A Delsarte–Yudin test of an extended cyclic code of length 5 and dimension 4 over GF(3) as a ground state of exp(−2r²) on S⁹

N = 81 classical particles lie on the unit sphere in ℝ¹⁰, and r is the chord between two. The energy E sums exp(−2r²) over all 3240 pairs, and E₀ is its minimum. The candidate is the sequences of length 4 over GF(3) that obey the linear recurrence with characteristic polynomial z⁴ + 2, each followed by its sum, with each symbol replaced by a vertex of an equilateral triangle centred at 0 and the whole vector normalized.

Bounds are rounded outwards (lower ones down, upper ones up). Unlike other decimals, differences from a bound (also as percentages) use its printed value, and shares of the slack are rounded so that they add up.

Words that differ in w places have the inner product 1 − (3/10)w. The code is linear, and listing it gives each word's partners as 20 at w = 2, 20 at w = 3, 30 at w = 4, 10 at w = 5.

With t = x·y = 1 − r²/2, a pair has f(t) = exp(4t − 4). The zonal polynomials of S⁹ are P₁ = t, P₂ = (10t² − 1)/9, P₃ = (4t³ − t)/3, P₄ = (56t⁴ − 24t² + 1)/33, P₅ = (224t⁵ − 140t³ + 15t)/99, … Decimals are calculated from unrounded values, and then rounded.
t | partners n | f | P₂ | P₃ | P₄ | P₅
−1/2 | 10 | 0.0024788 | 1/6 | 0 | −1/22 | 1/33
−1/5 | 30 | 0.0082297 | −1/15 | 7/125 | 27/6875 | −2033/103125
1/10 | 20 | 0.027324 | −1/10 | −4/125 | 29/1250 | 43/3125
2/5 | 20 | 0.090718 | 1/15 | −6/125 | −293/6875 | −694/103125
So E/N = ½ Σ n f = 1.3163. The candidate's structure factors S_k = 1 + Σ n P_k are S₁ = 0, S₂ = 0, S₃ = 27/25, S₄ = 378/1375, S₅ = 5859/6875, so it's a 2-design. Any configuration's S_k are sums of squares, and for h = Σ c_k P_k,
2E/N = 81c₀ − h(1) + Σ n (f − h) + Σ_(k≥1) c_k S_k.
A bound needs h ≤ f and c₁, c₂, … ≥ 0.

Interpolating f at its own −1/2, −1/2, −1/5, −1/5, 1/10, 1/10, 2/5, 2/5 gives Newton coefficients 0.0024788, 0.009915, 0.03085, 0.049934, 0.073986, 0.07519, 0.072682, 0.053854, and h = 0.038857 + 0.13836 P₁ + 0.22769 P₂ + 0.23566 P₃ + 0.17121 P₄ + 0.095342 P₅ + 0.036952 P₆ + 0.012033 P₇. It proves E₀/N ≥ 1.095, and misses the candidate by (c₃S₃ + c₄S₄ + c₅S₅ + c₆S₆ + c₇S₇)/2 ≈ 0.221.

In an ideal 4-design, the 80 partners would have Σt = −1, Σt² = 71/10, Σt³ = −1, Σt⁴ = 41/40. Radau quadrature puts them at −1 and the roots of 732t² + 58t − 61, that is at −1, −0.331, 0.2518, with weights 0.42, 35.37, 44.21. Let h touch f nearby. The divided differences of f at −1, −1/3, −1/3, 1/4, 1/4 are
order 0: 0.00033546, 0.0048279, 0.0048279, 0.049787, 0.049787
order 1: 0.0067387, 0.019312, 0.077073, 0.19915
order 2: 0.01886, 0.099019, 0.20927
order 3: 0.064127, 0.18901
order 4: 0.099903
Newton's products expand as
t + 1 = 1 + P₁
(t + 1)(t + 1/3) = 13/30 + (4/3) P₁ + (9/10) P₂
(t + 1)(t + 1/3)² = 5/18 + (37/36) P₁ + (3/2) P₂ + (3/4) P₃
(t + 1)(t + 1/3)²(t − 1/4) = 1/30 + (13/48) P₁ + (199/280) P₂ + (17/16) P₃ + (33/56) P₄
So h = 0.03639 + 0.12485 P₁ + 0.18417 P₂ + 0.15424 P₃ + 0.058871 P₄. The slack f − h = (t + 1)(t + 1/3)²(t − 1/4)² f⁽⁵⁾(ξ)/120 is nonnegative, like every derivative of f. Hence E₀/N ≥ (81c₀ − h(1))/2 ≈ (81 × 0.03639 − 0.55852)/2, and
1.194 ≤ E₀/N ≤ 1.317.

These bounds differ by 0.123, which is 51% of the 0.240 saved over random positions. Of the slack, 2.0% comes from t = −1/2, 2.7% from t = −1/5, 3.6% from t = 1/10, 16.6% from t = 2/5, 68.4% from S₃ and 6.7% from S₄. The candidate is not a ground state: numerical descent reaches a verified E/N ≤ 1.207, which is below the candidate's E/N by 0.109, or 89% of the gap. So 1.194 ≤ E₀/N ≤ 1.207.

Lower degrees give 0.69 (degree 1, contacts at −0.013), 0.91 (degree 2, contacts at −1, 0.077) and 1.18 (degree 3, contacts at −0.366, 0.238).